Two-sided bounds on the π ionization energies of 2-hydroxyfuran

2-Hydroxyfuran, C₄H₄O₂, is the planar ring O–C(OH)–CH–CH–CH, numbered 1 to 5 in that order, with O6 on C2. The ring atoms lie on a circle in the yz plane, with z pointing from its centre to O1 and numbers increasing from +z towards +y, and outside bonds are radial (120° angles within substituents, O–H turned towards the next ring atom). It has O1–C2 = 1.32, C2–C3 = 1.39, C3–C4 = 1.43, C4–C5 = 1.37, C5–O1 = 1.36, C2–O6 = 1.33, O–H = 0.97 and C–H = 1.09 Å. Ĥ is the Coulomb Hamiltonian of 8 π electrons (36 more are frozen) in 6 orbitals: π₁² π₂² π₃² π₄² of Hartree–Fock (RHF) in cc-pVDZ, and the 2 virtual π combinations closest to the STO-3G space. Its rounded integrals define a finite-basis problem, not the continuum one. Energies are in eV, with totals counted from E(RHF) = −303.493 Eh. The Fock levels are π₁ −18.18 (45% on O1), π₂ −15.37 (68% on O6), π₃ −10.62 (39% on C4), π₄ −7.86 (35% on C5), π₅ 7.25 (34% on C2) and π₆ 9.73 (35% on C4). Percentages are uncertified weights of orbitals on atoms and, below, of vectors in excitations i → a of the RHF determinant (only the largest are listed).

ψ is the lowest of 105 ¹A′ states (in Cs). Bound the vertical ionization energies I₁ ≤ I₂ ≤ …, counted within each symmetry, to ²A″ states of C₄H₄O₂⁺ in the same orbitals, with trial spaces of up to n + 1 holes and n particles (1h, 2h1p, …) and sharp floors under higher levels. Bounds are rounded outwards. Widths are taken from the printed bounds; other table entries, intermediate steps and diagnostics use unrounded values.

As exceptions, the intervals for I + ε and comparisons between bounds come from the printed numbers. In the tables, the Ritz value θ₁ is an upper bound, and so is rounded up.

A converged Temple bound fixes ψ's energy at −1.2789. Counted from there, Ritz values θ_j are upper bounds on I_j. Let W be the Gram matrix of their residuals, with W₁₁ = σ₁². Let β_m be level m + 1, rounded down after an untimed diagonalization and proved by a Cholesky factorization, so that I_(m+1) ≥ β_m. If θ_m < β_m, the eigenvalues of the m×m matrix θ_j δ_jk − W_jk/√((β_m − θ_j)(β_m − θ_k)) are lower bounds on I₁ to I_m (Lehmann; Temple for m = 1).

²A″ has 210 states, beginning with 93% π₄ hole, 89% π₃ hole, 46% π₂ hole and 39% π₂ hole, and β₁ = 10.22, β₂ = 13.64 and β₃ = 15.02. The bare π₄ hole has θ = 7.856 + 1.279, and 31% of its variance is from 2h1p terms; its largest part is 13% π₃ π₄² → π₅ π₆. At 2h1p, θ₁ = 8.644, θ₂ = 11.091, W₁₁ = 18.07, W₂₂ = 20.61 and |W₁₂| = 1.941. Temple gives I₁ ≥ 8.644 − 18.07/(10.22 − 8.644) ≈ −2.83. For m = 2 the diagonal is 8.644 − 18.07/4.996 = 5.03 and 11.091 − 20.61/2.549 = 3.01, and the coupling 1.941/√(4.996×2.549) = 0.544, so I₁ ≥ 2.86 and I₂ ≥ 5.16.
space | size | ms | θ₁ | σ₁ | I₁ ≥ (m = 1) | I₁ ≥ (m = 2) | I₁ ≥ (m = 3) | I₂ without β₁ | I₃ without β₂
1h | 4 | 1 | 9.14 | 4.94 | −13.40 | −5.81 | – | [3.78, 11.90] | ≤ 16.65
2h1p | 36 | 1 | 8.65 | 4.25 | −2.83 | 2.86 | −42.18 | [5.49, 11.10] | [6.31, 14.68]
3h2p | 120 | 2 | 7.99 | 1.15 | 7.39 | 7.75 | 7.78 | [9.74, 10.28] | [10.30, 13.79]
4h3p | 190 | 4 | 7.959 | 0.542 | 7.828 | 7.906 | 7.916 | [10.13, 10.24] | [13.07, 13.67]
At 4h3p, m = 3 is 3.0 times as tight as Temple.

The best bounds, including those from β, compare with Koopmans' theorem (ε is the Fock level, as rounded) as follows, for the distinct tabulated levels enclosed to within 2 eV:
state | largest part | I | width/I | Koopmans' −ε | I + ε
1 ²A″ | 93% π₄ hole | [7.916, 7.959] | 0.54% | 7.86 | [0.056, 0.099]
2 ²A″ | 89% π₃ hole | [10.22, 10.24] | 0.20% | 10.62 | [−0.40, −0.38]
3 ²A″ | 46% π₂ hole | [13.64, 13.67] | 0.22% | – | –